The saturation field of the spin-3/2 Heisenberg sawtooth chain with biquadratic exchange

Each cell n ∈ ℤ has spins aₙ and bₙ of length 3/2 (ħ = 1), and

H = H₀ − h Sᶻ_total, with H₀ = Σₙ [aₙ·bₙ + bₙ·aₙ₊₁ + 0.5 aₙ·aₙ₊₁ − 0.1 [(aₙ·bₙ)² + (bₙ·aₙ₊₁)²] − 0.05 (aₙ·aₙ₊₁)²].

Bracket h_sat, the least h at which the polarized state is a ground state.

Bounds and percentage ranges are rounded outwards (lower ends down, upper ends up). Excesses come from the printed numbers.

The polarized state has ⟨H₀⟩ = 2 × 9/4 + 0.5 × 9/4 − 2 × 0.1 × 81/16 − 0.05 × 81/16 = 279/64 per cell. A magnon (one spin lowered by a step) of momentum k costs an eigenvalue of h + T, where the Hermitian matrix T has

T_aa = −3.825 + 1.275 cos k, T_bb = −2.55, T_ab = 1.275 (1 + e^(−ik)).

With u = cos k, det(h + T) = (h − 5.1)(h + 1.275u − 1.275). The largest root in h is the same at every k (a flat band). Below it a magnon lowers the energy, so h_sat ≥ h₁ = 5.1.

N magnons that change H₀ by E prove h_sat ≥ −E/N. A site named twice is lowered twice. On Bloch sums of the magnon pairs a₁a₁, a₁b₁, b₁b₁ and b₁a₂ with momentum 0, H₀ changes by [[−8.85, 1.05√3, −0.6, 1.05√3], [1.05√3, −5.925, 1.05√3, 0.6375], [−0.6, 1.05√3, −5.7, 1.05√3], [1.05√3, 0.6375, 1.05√3, −5.925]], with lowest level at most −10.8484, so h_sat ≥ 5.4242, above h₁. Each row below limits the span from the first magnon to the last, in sites ordered a₁, b₁, a₂, …, which cramps the larger N.

N | greatest span | states | momentum | mean span | h_sat ≥ | above h₁?
2 | 48 | 98 | 0 | 0.4 | 5.5521 | yes
3 | 24 | 650 | π | 1.2 | 5.4297 | yes
4 | 12 | 908 | 0 | 7.3 | 5.5190 | yes
5 | 8 | 956 | π | 5.4 | 5.4189 | yes
6 | 6 | 784 | 0 | 4.4 | 5.3388 | yes

The two magnons favour a₁a₁ (62%), a₁b₁ (10%) and b₁a₂ (10%), with the rest spread over other configurations.

From above, H is the sum of the translates of

K = a₁·b₁ + b₁·a₂ + (1/2) a₁·a₂ − (1/10) [(a₁·b₁)² + (b₁·a₂)²] − (1/20) (a₁·a₂)² − h[(1/2) (aᶻ₁ + aᶻ₂) + bᶻ₁],

whose polarized state lies below all its states with 1, 2, 3 and 4 magnons beyond h ≈ 5.100, 5.6135, 5.441 and 4.463 respectively (no larger number needs more than the highest of these), so h_sat ≤ 5.614. Longer runs of sites, and added terms that cancel between translates, give these upper bounds:

best cluster tried of each length | equal shares | best terms added | excess over 5.5521 | time
a₁b₁a₂ | 5.614 | 5.614 | 1.1% | 0.1 s
a₁…b₂ | 7.618 | 5.575 | 0.41% | 0.2 s
a₁…a₃ | 7.702 | 5.5587 | 0.12% | 2 s

So 5.5521 ≤ h_sat ≤ 5.5587, which exceeds h₁ by 8.8 to 9.0%. The lower bound comes from the row with N = 2 and greatest span 48, and the upper from the row a₁…a₃, by separate certificates that are not printed.

With coupling g on (aₙ·aₙ₊₁)², and 2, 3 and 4 magnons kept within spans of only 32, 16 and 10 sites, which can understate or hide their binding:

g | h₁ | reached at | from 2 to 4 magnons | best upper bound on a₁…a₃
−0.025 | 5.325 | k = π | 5.5349 (N = 2) | 5.5399
−0.075 | 5.1 | k = 0 | 5.5710 (N = 2) | 5.5781
−0.1 | 5.1 | k = 0 | 5.5913 (N = 2) | 5.6041
−0.15 | 5.1 | k = 0 | 5.7214 (N = 3) | 5.7777
−0.2 | 5.1 | k = 0 | 5.8841 (N = 3) | 5.9602